An electron in a layer with image forces, an electric field and a Neumann wall: local-energy bounds

In effective atomic units, H = −½ d²/dz² + 0.25/z − ½z acts in the 1D continuum region 0 < z < 3, with ψ = 0 at z = 0 and ∂ψ/∂z = 0 at z = 3. The 1/z term is the repulsion from an image charge. The electric force is 0.5, towards the right wall. Bound E, the second level, from both sides.

Bounds, including intermediate ones, are rounded outwards (lower ones down, upper ones up). Gaps and shortfalls come from the printed numbers.

Since 0.25/z − ½z ≥ −17/12, and the second level without it is at least 1.233, E ≥ −0.1837.

Put z = 3x and write ψ = f(x). On 0 < x < 1,
  Hf = [−2x f″ + (3 − 54x²)f]/(36x).
The boundary conditions are f(0) = 0 and f′(1) = 0. Any such f with one simple node and a bounded local energy e = Hf/f is the second eigenfunction of H − e, with eigenvalue 0, so E lies between the extremes of e. The node is put at x = 14/19. For e to stay finite, f needs f″(0) = (3/2)f′(0) and f″(14/19) = 0.

The simplest choice is f = 875336x + 656502x² − 4799557x³ + 3208264x⁴ − 124545x⁵ = x(14 − 19x)(62524 + 131747x − 164026x² + 6555x³). Then e = (1418195 − 1376858x − 2364891x² + 2952468x³ − 117990x⁴)/(750288 + 1580964x − 1968312x² + 78660x³), which is least near x = 0.72 and greatest at x = 0, so 0.30 ≤ E ≤ 1.90.

Degree 6 allows:
  f = x(14 − 19x)(196 + 413x + 402x² − 1507x³ + 646x⁴) = 2744x + 2058x² − 2219x³ − 28736x⁴ + 37677x⁵ − 12274x⁶,
  f′ = 2744 + 4116x − 6657x² − 114944x³ + 188385x⁴ − 73644x⁵,
  f″ = 4116 − 13314x − 344832x² + 753540x³ − 368220x⁴,
  36x·Hf = 32802x² + 534831x³ − 1704420x⁴ + 969297x⁵ + 1514922x⁶ − 2034558x⁷ + 662796x⁸,
  e = (781 + 13794x − 21861x² − 6590x³ + 27126x⁴ − 11628x⁵)/(2352 + 4956x + 4824x² − 18084x³ + 7752x⁴).
Expand both polynomials in x^j(1 − x)^(5 − j):
j | numerator | denominator | ratio
0 | 781 | 2352 | 0.332
1 | 17699 | 16716 | 1.059
2 | 41125 | 48168 | 0.854
3 | 18401 | 49644 | 0.371
4 | 7444 | 17640 | 0.422
5 | 1622 | 1800 | 0.901
The denominators are positive, so f has no other zero and e is a weighted mean of the ratios. Rows 0 and 1 prove 0.332 ≤ E ≤ 1.059. Subdivision sharpens that to 0.332 ≤ E ≤ 0.902, with e least at x = 0.

Degree 9 does better:
  f = x(14 − 19x)(784 + 1652x + 768x² − 1757x³ − 856x⁴ − 4469x⁵ + 6669x⁶ − 2166x⁷) = 10976x + 8232x² − 20636x³ − 39190x⁴ + 21399x⁵ − 46302x⁶ + 178277x⁷ − 157035x⁸ + 41154x⁹,
  f′ = 10976 + 16464x − 61908x² − 156760x³ + 106995x⁴ − 277812x⁵ + 1247939x⁶ − 1256280x⁷ + 370386x⁸,
  f″ = 16464 − 123816x − 470280x² + 427980x³ − 1389060x⁴ + 7487634x⁵ − 8793960x⁶ + 2963088x⁷,
  36x·Hf = 272328x² + 285948x³ − 1418058x⁴ + 3956661x⁵ − 12997914x⁶ + 16967205x⁷ − 3896973x⁸ − 9503496x⁹ + 8479890x¹⁰ − 2222316x¹¹,
  e = (6484 + 15608x − 12581x² + 77132x³ − 204795x⁴ + 126045x⁵ + 78276x⁶ − 120042x⁷ + 38988x⁸)/(9408 + 19824x + 9216x² − 21084x³ − 10272x⁴ − 53628x⁵ + 80028x⁶ − 25992x⁷).
Expand both polynomials in x^j(1 − x)^(8 − j):
j | numerator | denominator | ratio
0 | 6484 | 9408 | 0.6892
1 | 67480 | 95088 | 0.7097
2 | 278227 | 411408 | 0.6763
3 | 692518 | 977364 | 0.7086
4 | 992310 | 1374948 | 0.7217
5 | 735949 | 1099452 | 0.6694
6 | 319566 | 464640 | 0.6878
7 | 66767 | 96000 | 0.6955
8 | 5115 | 7500 | 0.6820
Rows 5 and 4, rounded outwards, prove 0.6693 ≤ E ≤ 0.7218. Subdivision sharpens that to 0.6820 ≤ E ≤ 0.6997, with e least at x = 1.

The next level is Δ ≈ 2.26 higher. Polynomials that share a numerical solution's node, near x = 0.7374, are fitted to flatten e about its energy. Checked exactly, they give:
degree | lower | upper | gap/Δ | seconds
7 | 0.641 | 0.717 | 0.034 | 0.01
9 | 0.6929 | 0.6977 | 0.0021 | 0.02
11 | 0.69528 | 0.69558 | 1.3e-4 | 0.03
13 | 0.6954336 | 0.6954427 | 4.0e-6 | 0.04
16 | 0.695438108 | 0.695438139 | 1.4e-8 | 0.05

At E ≈ 0.69544 the eigenfunction's series begins x + 0.75x² − 1.90x³ − 3.27x⁴ − 0.0693x⁵, and f/10976 begins x + 0.75x² − 1.88x³ − 3.57x⁴ + 1.95x⁵. The printed f of degree 9 has ⟨z⟩ ≈ 1.525, against 1.525 for the eigenfunction (both uncertified). Its bounds are 0.0078 Δ apart, while its mean energy is only 1.2e-6 Δ below E (from unrounded values). With the node held at 14/19, the fit of degree 16 gives only 0.684 ≤ E ≤ 0.699, a gap of 0.0066 Δ. The comparison bound falls short of the best upper bound by 0.39 Δ (potential's minimum).

Local-energy bounds on the same level with ∂ψ/∂z = −σψ at z = 3:
σ | lower | upper
0 | 0.6954 | 0.6955
0.3 | 0.7765 | 0.7766
3 | 1.2571 | 1.2572
∞ (ψ = 0) | 1.7094 | 1.7095